Ten electrons with spin and two valleys in a two-dimensional parabolic dot

N = 10 electrons with spin and two valleys have H = Σ½(pᵢ² + rᵢ²) + ΣV(rᵢⱼ) on ℝ², in oscillator units, with V = 4/r for each of 45 pair distances r. E is the ground-state energy.

Bounds are rounded outwards (lower ones down, upper ones up), and the constants in the tangent bound in the safe direction. Gaps come from the printed numbers.

Filling shells gives 4 × 1 + 6 × 2 = 16 for V = 0, of which 15 is internal. Keeping fractions x of the internal kinetic energy and y of the trap leaves 15√(xy).

Tangent: convexity in r² gives 1/r ≥ 3/(2 × 3.5) − r²/(2 × 3.5³). Over 45 pairs that uses 10 × 4/3.5³ ≤ 0.93295 of the trap, so E ≥ 1 + 15√0.06705 + 270/3.5, at least 82.02.

Pairs: give them 0.9 of the kinetic energy and 0.99 of the trap, as 1.8p²/10 + 0.99r²/20 + 4/r each. Its levels are certified to be at least 1.9111 if even and 1.9270 if odd, and the Young diagram [4²,2] allows the most even pairs, (45 + 5)/2 = 25. So E ≥ 1 + 15√(0.1 × 0.01) + 25 × 1.9111 + 20 × 1.9270 ≥ 87.79. Giving them everything, as Hall and Post do, yields 88.05, which is better.

Onsager: centre a countercharge 10 on the centre of mass, ρ = 0, with surface density ∝ √(4.7² − ρ²). In the plane its potential is at least 7.5π(1 − ρ²/44.18)/4.7, and its self-energy is 30π/4.7. Spreading each electron on a sphere of radius 4.7/√30 costs at most √30/4.7. As field energy is positive, ΣV + 0.90777 × ½Σρᵢ² ≥ 4 × (30.079 − 11.654) up to rounding, so E ≥ 1 + 15√0.09223 + 73.700, at least 79.25.

From above, average the C(8, 6) determinants of least quanta at internal frequency Ω. By relative quanta q, with 1/r in units of √(πΩ/2):
q | pairs | ⟨1/r⟩ | product
0 | 555/28 | 1 | 19.821
1 | 285/14 | 1/2 | 10.179
2 | 135/28 | 1/2 | 2.411
The sum is 32.411, so the energy is 1 + 7.5(Ω + 1/Ω) + 162.485√Ω, and Ω = 0.2 gives E ≤ 112.67.

Relative to the shift 112.67 − 16, the gaps are 32% for the tangent, 25% for pairs and 35% for Onsager, so 88.05 ≤ E ≤ 112.67.

For other N:
N | free | tangent point | tangent bound | radius | Onsager | Ω | upper
5 | 6 | 2.8 | 23.91 | 3.8 | 19.69 | 0.23 | 33.49
9 | 14 | 3.4 | 68.29 | 4.55 | 64.65 | 0.21 | 93.87
11 | 18 | 3.6 | 96.72 | 4.8 | 95.14 | 0.19 | 132.85
20 | 44 | 4.4 | 270.69 | 5.85 | 292.12 | 0.17 | 370.89